Chiral Rabi model with a cross-Kerr term: lowest level of a sector

A doublet (σz = ±1, σ₊ = σ₋† = |↑⟩⟨↓|) couples to untruncated oscillators a and b. In units of a's quantum,
H = a†a + b†b + σz + 0.05a†a b†b + (aσ₊ + a†σ₋) + (b†σ₊ + bσ₋).
Enclose the lowest energy E among the states that H connects to |0,1,↓⟩ (no quanta in a, one in b).

Bounds are rounded outwards (lower ones down, upper ones up). Gaps, misses and percentage errors come from the printed numbers.

aσ₊ annihilates |0,1,↓⟩, and b†σ₊ and a†σ₋ alternately generate |0,1,↓⟩, |0,2,↑⟩, |1,2,↓⟩, |1,3,↑⟩, |2,3,↓⟩, …. In this chain d(n) = ⟨n|H|n⟩ and β(n) = ⟨n−1|H|n⟩², counting sites from 0.
|j,j+1,↓⟩: d(2j) = j + (j+1) − 1 + 0.05j(j+1) = 0.05j² + 2.05j, β(2j) = j.
|j,j+2,↑⟩: d(2j+1) = j + (j+2) + 1 + 0.05j(j+2) = 0.05j² + 2.1j + 3, β(2j+1) = j+2.
Thus d = 0, 3, 2.1, 5.15, 4.3, 7.4, 6.6, 9.75, … and β = 0, 2, 1, 3, 2, 4, 3, 5, ….

For any weight q > 0, a link can lower the energy by at most qψ(n)² + (β/q)ψ(n−1)², by a completed square. So H ≥ diag R, with R(n) = d(n) − q(n) − β(n+1)/q(n+1) and q(0) = 0. The weights q(2j) = 2j and q(2j+1) = 1.6(j+2) give
R(2j) = 0.05j² + 2.05j − 2j − 0.625 = 0.05j² + 0.05j − 0.625,
R(2j+1) = 0.05j² + 2.1j + 3 − 1.6(j+2) − 0.5 = 0.05j² + 0.5j − 0.7.
So R = −0.625, −0.7, −0.525, −0.15, −0.325, … and E ≥ R(1) = −0.7.

Now keep sites 0 to 4 exact. For the tail, q(2j) = 1.6j and q(2j+1) = 1.6(j+2) give
R(2j) = 0.05j² + 2.05j − 1.6j − 0.625 = 0.05j² + 0.45j − 0.625,
R(2j+1) = 0.05j² + 2.1j + 3 − 1.6(j+2) − 0.625 = 0.05j² + 0.5j − 0.825.
Beyond site 4, R(n) ≥ R(5) = 0.375 ≥ x = −0.632, so there the pivots of H − x, eliminated inwards by p(n) = d(n) − x − β(n+1)/p(n+1), are at least q(n). From q(5) = 6.4, rounding down:
p(4): 4.932 − 4/6.4 → 4.307
p(3): 5.782 − 2/4.307 → 5.317
p(2): 2.732 − 3/5.317 → 2.167
p(1): 3.632 − 1/2.167 → 3.17
p(0): 0.632 − 2/3.17 → 0.001
All are positive, so E ≥ −0.632. The state ψ = (50, −22, 10, −3, 1) has Σψ² = 3094 and Σdψ² = 1452 + 210 + 46.35 + 4.3 = 1712.65, and the links subtract 2(1100√2 + 220√1 + 30√3 + 3√2) ≥ 3663.6, so ⟨H⟩ ≤ (1712.65 − 3663.6)/3094 ≤ −0.63.

The coupling lowers the level by S = d(0) − E ≈ 0.631. Each row is a separate certificate, whose pivots keep more digits than the worked ones.
last site kept | lower (pivots) | upper (chain cut there) | gap/S | time
1 | −0.660 | −0.561 | 0.16 | 4 ms
2 | −0.634 | −0.615 | 0.030 | 4 ms
3 | −0.6317 | −0.6295 | 0.0035 | 4 ms
4 | −0.63102 | −0.63080 | 3.5e-4 | 4 ms
6 | −0.6309789 | −0.6309778 | 1.7e-6 | 4 ms
7 | −0.630978682 | −0.630978628 | 8.6e-8 | 4 ms

The bound −0.7 misses by 11% of S, of which 98.9% is ⟨R⟩ − R(1) and 1.1% the dropped squares. Uncertified, ⟨a†a⟩ ≈ 0.0384, ⟨b†b⟩ ≈ 1.20 and ⟨σz⟩ ≈ −0.673.

Second-order perturbation theory about site 0 gives 0 − 2/3 ≈ −0.66667, which is too low by 5.7% of S. Fourth order adds (2/3²)(2/3 − 1/2.1) ≈ 0.04233, and the sum, −0.62434, is too high by 1.1% of S.

With the couplings scaled by λ, new round weights, and the miss and S taken from each row's upper bound:
λ | bound from the least R | E | its miss/S
0.25 | −0.05000 | [−0.04151, −0.04150] | 20%
0.5 | −0.2000 | [−0.1642, −0.1641] | 22%
1.5 | −1.500 | [−1.349, −1.348] | 11%
2 | −2.500 | [−2.279, −2.278] | 9.7%
3 | −5.500 | [−4.709, −4.708] | 17%